A particle in a polyiamond of 18 triangles

·· ▲A ·· ▲B ·· ·· ··
▲C ▼D ▲E ▼F ▲G ▼H ··
▼I ▲J ▼K ▲L ▼M ▲N ▼O
·· ▼P ·· ▼Q ▲R ·· ··

These equilateral triangles of side 1 are joined along their common edges. Bound the lowest eigenvalue λ₁ of the continuum −∇² with hard walls. How much must be known about the higher levels?

Bounds are rounded outwards (lower ones down, upper ones up), and the tabulated levels μ are rounded down and Ritz values up. Gaps come from the printed bounds.

The area is 9√3/2, so Faber–Krahn gives λ₁ ≥ 2.331. Along the three lattice directions, chord lengths ℓ are at most (4, 4, 3) in K and L; (4, 3, 3) in E and M; (3, 3, 3) in F and G. Each chord costs at least π²/ℓ², |∇ψ|² is 2/3 of the three squared derivatives' sum, and no triangle, listed or not, has a smaller Σ1/ℓ² than the first, so λ₁ ≥ (2π²/3)(1/16 + 1/16 + 1/9) ≥ 1.553.

Crouzeix–Raviart functions are linear on each triangle and match only at edge midpoints. Their lowest level μ obeys μu = 16u − 4s, where s sums u over the other edges of an edge's two triangles. By Collatz–Wielandt, the largest s/u for any positive u on the 19 inner edges bounds μ from below:

edge | u | s | s/u ≤
AD | 33 | 38 + 73 = 111 | 3.364
BF | 45 | 83 + 70 = 153 | 3.400
CD | 38 | 33 + 23 + 73 = 129 | 3.395
CI | 23 | 38 + 39 = 77 | 3.348
DE | 73 | 33 + 38 + 83 + 94 = 248 | 3.398
EF | 83 | 45 + 73 + 94 + 70 = 282 | 3.398
EK | 94 | 73 + 83 + 75 + 88 = 319 | 3.394
FG | 70 | 45 + 83 + 41 + 69 = 238 | 3.400
GH | 41 | 70 + 69 = 139 | 3.391
GM | 69 | 70 + 41 + 76 + 47 = 234 | 3.392
IJ | 39 | 23 + 75 + 34 = 132 | 3.385
JK | 75 | 94 + 39 + 34 + 88 = 255 | 3.400
JP | 34 | 39 + 75 = 114 | 3.353
KL | 88 | 94 + 75 + 76 + 53 = 298 | 3.387
LM | 76 | 69 + 88 + 53 + 47 = 257 | 3.382
LQ | 53 | 88 + 76 + 16 = 180 | 3.397
MN | 47 | 69 + 76 + 14 = 159 | 3.383
NO | 14 | 47 | 3.358
QR | 16 | 53 | 3.313

So μ ≥ 16 − 4×17/5 = 12/5, from BF, FG and JK. Liu's bound 1/λ₁ ≤ 1/μ + (0.1893h)² allows for what such functions miss on triangles of side h. With h = 1 it gives λ₁ ≥ 2.209. From above, take a continuous piecewise linear ψ with these values on the lattice with h = 1/2, where dots lie on the wall:

         ·       ·
       ·   ·   ·   ·
     ·   5   ·   6   ·   ·   ·
   ·   9  14  15  12   5   ·
 ·   7  16  20  19  11   ·   ·   ·
   ·   9  14  15  12   5   1   ·
     ·   5   ·   6   ·   ·   ·
       ·   ·   ·   1   ·
         ·       ·   ·   ·

With Σψ² = 2653 and Σψψ′ = 6160 over neighbouring pairs, λ₁ ≤ 32(7959 − 6160)/(7959 + 6160) ≤ 4.078. On finer meshes, the same two methods give:

h | edges | μ | lower | upper | gap/upper | time
1/2 | 92 | 3.008 | 2.929 | 4.072 | 28% | 10 ms
1/4 | 400 | 3.256 | 3.232 | 3.655 | 12% | 20 ms
1/8 | 1664 | 3.35935 | 3.353 | 3.519 | 4.7% | 40 ms
1/16 | 6784 | 3.402 | 3.400 | 3.469 | 2.0% | 0.3 s (also bounding λ₂ to λ₅)

The finest mesh also proves λ₂ ≥ ρ = 6.85. For a normalized trial state u of energy Λ < ρ and a field σ with div σ = −Λu, let η² = ∫|σ − ∇u|². Lehmann–Goerisch gives 1/λ₁ ≤ 1/Λ + ρη²/(Λ²(ρ − Λ)).

degree | triangles | η² | lower | upper Λ | gap/upper | time
2 | 72 | 0.13 | 3.27 | 3.522 | 7.2% | 20 ms
4 | 72 | 0.033 | 3.389 | 3.455 | 1.9% | 20 ms
2 | 180, graded | 0.018 | 3.414 | 3.450 | 1.0% | 20 ms
4 | 288, graded | 0.000155 | 3.43406 | 3.43438 | 0.0093% | 40 ms

Keep degree 4 without grading, whose lowest Ritz values are 3.455, 6.919, 9.893 and 12.68. With n states, ρ must bound level n + 1 and exceed the n-th of these.

n | source of ρ | ρ | λ₁ ≥ | gap/3.455
1 | two equal discs (Krahn–Szegő) | 4.66 | 3.33 | 3.6%
1 | h = 1/2 | 5.97 | 3.377 | 2.3%
1 | h = 1/4 | 6.58 | 3.386 | 2.0%
1 | h = 1/16 | 6.85 | 3.389 | 1.9%
2 | h = 1/16 | 9.72 | 3.403 | 1.5%
4 | h = 1/16 | 13.1 | 3.410 | 1.3%